Charge transfer with three strictly correlated electrons on 5 sites of a simple cubic lattice

A finite lattice model has three electrons, at most one per site. The sites are A (0,1,0), B (0,0,1), C (4,1,0), D (5,0,1), E (5,1,1). The Coulomb pair energy 100/r is rounded to w = 100, 71, 58, 25, 24, 20, 20, 19 at squared distances r² = 1, 2, 3, 16, 18, 25, 26, 27. For 0 ≤ x ≤ 0.7 the mean occupations are ρ = A 0.4, B 0.3 + x, C 1 − x, D 0.65, E 0.65. A plan is a mixture of configurations (lists of occupied sites) with these means, and V(x) is the least mean repulsion of any plan.

The pair energies are
   B  C  D   E
A 71 25 19  20
B    24 20  20
C       58  71
D          100

Lower bounds. For a potential u on the sites, let c be the least of repulsion minus summed u over the 10 configurations. Averaging over a plan gives V(x) ≥ c + Σ u_i ρ_i(x), a line of slope u_B − u_C. Each u below is optimal at the stated x, and a configuration that attains c is in brackets.
1. At x = 0, u = (1, 0, 91, 114, 128) has c = 102 − 206 = −104 (ACD) and Σuρ = 248.7 − 91x, so V ≥ 144.7 − 91x.
2. At x = 0.7, u = (8, 9, 0, 37, 38) has c = 110 − 54 = 56 (ABD) and Σuρ = 54.65 + 9x, so V ≥ 110.65 + 9x.
3. Lines 1 and 2 cross at x ≈ 0.34, where u = (0, 0, 4, 28, 41) has c = 111 − 41 = 70 (ABE) and Σuρ = 48.85 − 4x, so V ≥ 118.85 − 4x.
4. Lines 1 and 3 cross at x ≈ 0.30, where u = (0, 0, 90, 114, 127) has c = 102 − 204 = −102 (ACD) and Σuρ = 246.65 − 90x, so V ≥ 144.65 − 90x.
5. Lines 2 and 3 cross at x ≈ 0.63, where u = (0, 1, 4, 29, 42) has c = 111 − 43 = 68 (ABE) and Σuρ = 50.45 − 3x, so V ≥ 118.45 − 3x.

Upper bounds. At both ends, and wherever the highest line changes, a plan attains it:
x = 0: 0.35 ACD + 0.3 BCE + 0.3 CDE + 0.05 ACE costs 0.35·102 + 0.3·115 + 0.3·229 + 0.05·116 = 144.7.
Lines 1 and 4, x = 0.05: 0.35 ACD + 0.35 BCE + 0.25 CDE + 0.05 ADE costs 0.35·102 + 0.35·115 + 0.25·229 + 0.05·139 = 140.15.
Lines 4 and 3, x = 25.8/86 = 0.3: 0.35 BCE + 0.3 ADE + 0.25 BCD + 0.1 ACD costs 0.35·115 + 0.3·139 + 0.25·102 + 0.1·102 = 117.65.
Lines 3 and 5, x = 0.4: 0.35 BCD + 0.3 ADE + 0.25 BCE + 0.1 ABE costs 0.35·102 + 0.3·139 + 0.25·115 + 0.1·111 = 117.25.
Lines 5 and 2, x = 7.8/12 = 0.65: 0.35 ABE + 0.35 BCD + 0.25 BDE + 0.05 ADE costs 0.35·111 + 0.35·102 + 0.25·140 + 0.05·139 = 116.5.
x = 0.7: 0.35 ABE + 0.3 BCD + 0.3 BDE + 0.05 ABD costs 0.35·111 + 0.3·102 + 0.3·140 + 0.05·110 = 116.95.
Mixing neighbouring plans attains it in between, so V is exact throughout. Its greatest sag below its end-to-end chord is 15.16, and relative to that the largest gap was 25% with 2 lines, 1.6% with 3 and 1.5% with 4.

At a kink two potentials are optimal, so their difference stops a combination of counts n from fluctuating:
x | slope | in every optimal plan
0.05 | −91 → −90 | n(BD) = 1
0.3 | −90 → −4 | n(AB) = 1
0.4 | −4 → −3 | n(AC) = 1
0.65 | −3 → 9 | n(CE) = 1
For any bias b between −90 and −4, V(x) − bx is least at x = 0.3.